Order of two Bloch levels at X in a face-centred cubic lattice with space group F4̄3c

A particle in the infinite continuum has H = −∇² + V, with

V = C₁ + 3 C₂ − 2.5 C₃ − 0.8 C₄
C₁ = cos 2x + cos 2y + cos 2z
C₂ = cos 2x cos 2y cos 2z
C₃ = sin 2x sin 2y sin 2z
C₄ = cos 5x cos 3y cos z − cos 5x cos y cos 3z + cyclic

Lengths are in units of a/2π and energies of (2πħ/a)²/2m, for a cube of side a. Reciprocal vectors G = (h, j, l) have integer entries that are all even or all odd, and |G|² = h² + j² + l².

At Bloch vector k = (1, 0, 0), sector A is even under (x, y, z) → (−x, −y, z), and odd under (x + π, −z, −y). Sector B is odd under (−x, −y, z) and (x + π, −z, −y). Bound their lowest levels, E_A and E_B, and Δ = E_B − E_A. “+ cyclic” adds the two images, under x → y → z → x, of all the terms before it in its sum.

Bounds are rounded outwards (lower ones down, upper ones up), and each term in a sum's upper bound is rounded up. Percentages, and bounds on Δ for this V, come from the printed numbers.

Term by term V ≥ −(1×3 + 3×1 + 2.5×1 + 0.8×6) = −13.3, and subdividing the cell proves V ≥ v = −6.01.

Sector A has symmetrized waves of kinetic energy 1, 5, 9, …, of which 13 are needed.

function | kinetic energy t | mean square
f₁ = cos x | 1 | 1/2
f₂ = cos x cos 2y + cos x cos 2z | 5 | 1/2
f₃ = cos 3x | 9 | 1/2
f₄ = cos x cos 2y cos 2z | 9 | 1/8
f₅ = sin x sin 2y sin 2z | 9 | 1/8
f₆ = cos 3x cos 2y cos 2z | 17 | 1/8
f₇ = sin 3x sin 2y sin 2z | 17 | 1/8
f₈ = cos 4x cos 3y cos z − cos 4x cos y cos 3z | 26 | 1/4
f₉ = cos 2x cos 5y cos z − cos 2x cos y cos 5z | 30 | 1/4
f₁₀ = cos 5y cos 3z − cos 3y cos 5z | 34 | 1/2
f₁₁ = cos 2x cos 5y cos 3z − cos 2x cos 3y cos 5z | 38 | 1/4
f₁₂ = cos 4x cos 5y cos z − cos 4x cos y cos 5z | 42 | 1/4
f₁₃ = cos 6x cos 3y cos z − cos 6x cos y cos 3z | 46 | 1/4

C₁f₁ = (1/2) f₁ + f₂ + (1/2) f₃
C₂f₁ = (1/2) f₄ + (1/2) f₆
C₃f₁ = (1/2) f₅ + (1/2) f₇
C₄f₁ = (1/2) f₈ − (1/2) f₉ + (1/2) f₁₀ + (1/2) f₁₁ − (1/2) f₁₂ + (1/2) f₁₃
Vf₁ = 0.5 f₁ + f₂ + 0.5 f₃ + 1.5 f₄ − 1.25 f₅ + 1.5 f₆ − 1.25 f₇ − 0.4 f₈ + 0.4 f₉ − 0.4 f₁₀ − 0.4 f₁₁ + 0.4 f₁₂ − 0.4 f₁₃

So f₁ has energy θ = 1 + 0.5 = 1.5, and squared couplings (after normalization) w₂ = 1² = 1, w₃ = 0.5² = 0.25, w₄ = 1.5²/4 = 0.5625, w₅ = 1.25²/4 = 0.390625, w₆ = 1.5²/4 = 0.5625, w₇ = 1.25²/4 = 0.390625, w₈ = 0.4²/2 = 0.08, w₉ = 0.4²/2 = 0.08, w₁₀ = 0.4² = 0.16, w₁₁ = 0.4²/2 = 0.08, w₁₂ = 0.4²/2 = 0.08 and w₁₃ = 0.4²/2 = 0.08. W = V − v is nonnegative with mean 6.51 in f₁, so Cauchy–Schwarz gives W ≥ |Wf₁⟩⟨Wf₁|/⟨f₁, Wf₁⟩ (Aronszajn). This rank-one term lifts the lowest level of −∇² + v from −5.01 to at least E, for any E between that and the next level, −1.01, at which Σ w/(t + v − E) ≤ 6.51²/(E + 5.01) − 6.51. At E = −1.25 the left side is 1/0.24 + 1.203125/4.24 + 0.953125/12.24 + 0.08/21.24 + 0.08/25.24 + 0.16/29.24 + 0.08/33.24 + 0.08/37.24 + 0.08/41.24 ≤ 4.167 + 0.284 + 0.078 + 0.004 + 0.004 + 0.006 + 0.003 + 0.003 + 0.002 = 4.551 and the right is at least 4.761, so E_A ≥ −1.25. V averages 1.25 in f₂, so f₁ + u f₂ has energy (1.5 + 2 u + 6.25 u²)/(1 + u²), and u = −0.2 gives E_A ≤ 1.30.

Sector B starts at t = 1, 5, 9, …, of which twelve are needed.

function | t | mean square
g₁ = sin x | 1 | 1/2
g₂ = sin x cos 2y + sin x cos 2z | 5 | 1/2
g₃ = sin 3x | 9 | 1/2
g₄ = cos x sin 2y sin 2z | 9 | 1/8
g₅ = sin x cos 2y cos 2z | 9 | 1/8
g₆ = cos 3x sin 2y sin 2z | 17 | 1/8
g₇ = sin 3x cos 2y cos 2z | 17 | 1/8
g₈ = sin 4x cos 3y cos z − sin 4x cos y cos 3z | 26 | 1/4
g₉ = sin 2x cos 5y cos z − sin 2x cos y cos 5z | 30 | 1/4
g₁₀ = sin 2x cos 5y cos 3z − sin 2x cos 3y cos 5z | 38 | 1/4
g₁₁ = sin 4x cos 5y cos z − sin 4x cos y cos 5z | 42 | 1/4
g₁₂ = sin 6x cos 3y cos z − sin 6x cos y cos 3z | 46 | 1/4

C₁g₁ = −(1/2) g₁ + g₂ + (1/2) g₃
C₂g₁ = −(1/2) g₅ + (1/2) g₇
C₃g₁ = (1/2) g₄ − (1/2) g₆
C₄g₁ = −(1/2) g₈ + (1/2) g₉ + (1/2) g₁₀ − (1/2) g₁₁ + (1/2) g₁₂
Vg₁ = −0.5 g₁ + g₂ + 0.5 g₃ − 1.25 g₄ − 1.5 g₅ + 1.25 g₆ + 1.5 g₇ + 0.4 g₈ − 0.4 g₉ − 0.4 g₁₀ + 0.4 g₁₁ − 0.4 g₁₂

Here θ = 1 − 0.5 = 0.5, and w₂ = 1² = 1, w₃ = 0.5² = 0.25, w₄ = 1.25²/4 = 0.390625, w₅ = 1.5²/4 = 0.5625, w₆ = 1.25²/4 = 0.390625, w₇ = 1.5²/4 = 0.5625, w₈ = 0.4²/2 = 0.08, w₉ = 0.4²/2 = 0.08, w₁₀ = 0.4²/2 = 0.08, w₁₁ = 0.4²/2 = 0.08 and w₁₂ = 0.4²/2 = 0.08. Now W has mean 5.51, and E = −1.41 lies between −5.01 and −1.01. The sum is 1/0.4 + 1.203125/4.4 + 0.953125/12.4 + 0.08/21.4 + 0.08/25.4 + 0.08/33.4 + 0.08/37.4 + 0.08/41.4 ≤ 2.500 + 0.274 + 0.077 + 0.004 + 0.004 + 0.003 + 0.003 + 0.002 = 2.867, against 5.51²/3.6 − 5.51 ≥ 2.923, so E_B ≥ −1.41. V averages −1.25 in g₂, so g₁ + u g₂ has energy (0.5 + 2 u + 3.75 u²)/(1 + u²), and u = −0.28 gives E_B ≤ 0.22.

So far −2.71 ≤ Δ ≤ 1.47, which leaves the order open. Now let P project on a sector's n functions of least kinetic energy, listed above or not. Ritz's upper bound ignores the rest. Schur's lower bound keeps the couplings to them, but lowers V to −6.01 among them. Aronszajn's lowers W = V + 6.01 ≥ 0 to WP(PWP)⁻¹PW, and also bounds the second level, which Temple's inequality needs.

sector | n | Ritz (upper) | Schur | Aronszajn | Temple | (upper − best lower)/splitting | time
A | 1 | 1.50 | −1.41 | −1.24 | no bound | 236% | 5 ms
A | 5 | 1.18 | 1.05 | 1.05 | 0.63 | 11% | 6 ms
A | 12 | 1.118 | 1.092 | 1.092 | 0.979 | 2.2% | 9 ms
A | 28 | 1.108 | 1.095 | 1.095 | 1.022 | 1.1% | 16 ms
A | 63 | 1.097361 | 1.097261 | 1.097262 | 1.096007 | 0.0085% | 36 ms
A | 139 | 1.0972721 | 1.0972707 | 1.0972707 | 1.0972415 | 0.00012% | 77 ms
B | 1 | 0.50 | −1.59 | −1.41 | −77.70 | 165% | 3 ms
B | 5 | 0.03 | −0.11 | −0.10 | −0.43 | 11% | 5 ms
B | 12 | −0.048 | −0.067 | −0.067 | −0.161 | 1.6% | 6 ms
B | 28 | −0.0597 | −0.0637 | −0.0637 | −0.0977 | 0.34% | 13 ms
B | 63 | −0.063042 | −0.063081 | −0.063080 | −0.063708 | 0.0033% | 32 ms
B | 139 | −0.06307641 | −0.06307684 | −0.06307685 | −0.06308949 | 3.7×10⁻⁵% | 90 ms

Hence −1.16034894 ≤ Δ ≤ −1.16034711, and B is lower. Among all the levels at this k (uncertified), E_A is band 3 and E_B is band 1.

First-order perturbation theory gives Δ = −1. Second order gives 1.5 − 1/4 − 1.203125/8 − 0.953125/16 − 0.08/25 − 0.08/29 − 0.16/33 − 0.08/37 − 0.08/41 − 0.08/45 ≈ 1.0233 for A, which is provably too low, by about 6.4% of |Δ|. For B it gives 0.5 − 1/4 − 1.203125/8 − 0.953125/16 − 0.08/25 − 0.08/29 − 0.08/37 − 0.08/41 − 0.08/45 ≈ 0.0282, which is provably too high, by about 7.9% of |Δ|.

By Hellmann–Feynman, ⟨C⟩ is a level's slope in that term's amplitude. The means in the converged states are uncertified, and the last column is proved.

term | mean in f₁ | in state A | in g₁ | in state B | Δ without the term
C₁ | 1/2 | 0.07 | −1/2 | −1.22 | [0.00603, 0.00604]
C₂ | 0 | −0.04 | 0 | −0.12 | [−0.970, −0.969]
C₃ | 0 | 0.06 | 0 | 0.04 | [−1.19, −1.18]
C₄ | 0 | 0.04 | 0 | 0.01 | [−1.18, −1.17]

Removing C₁ reverses the order.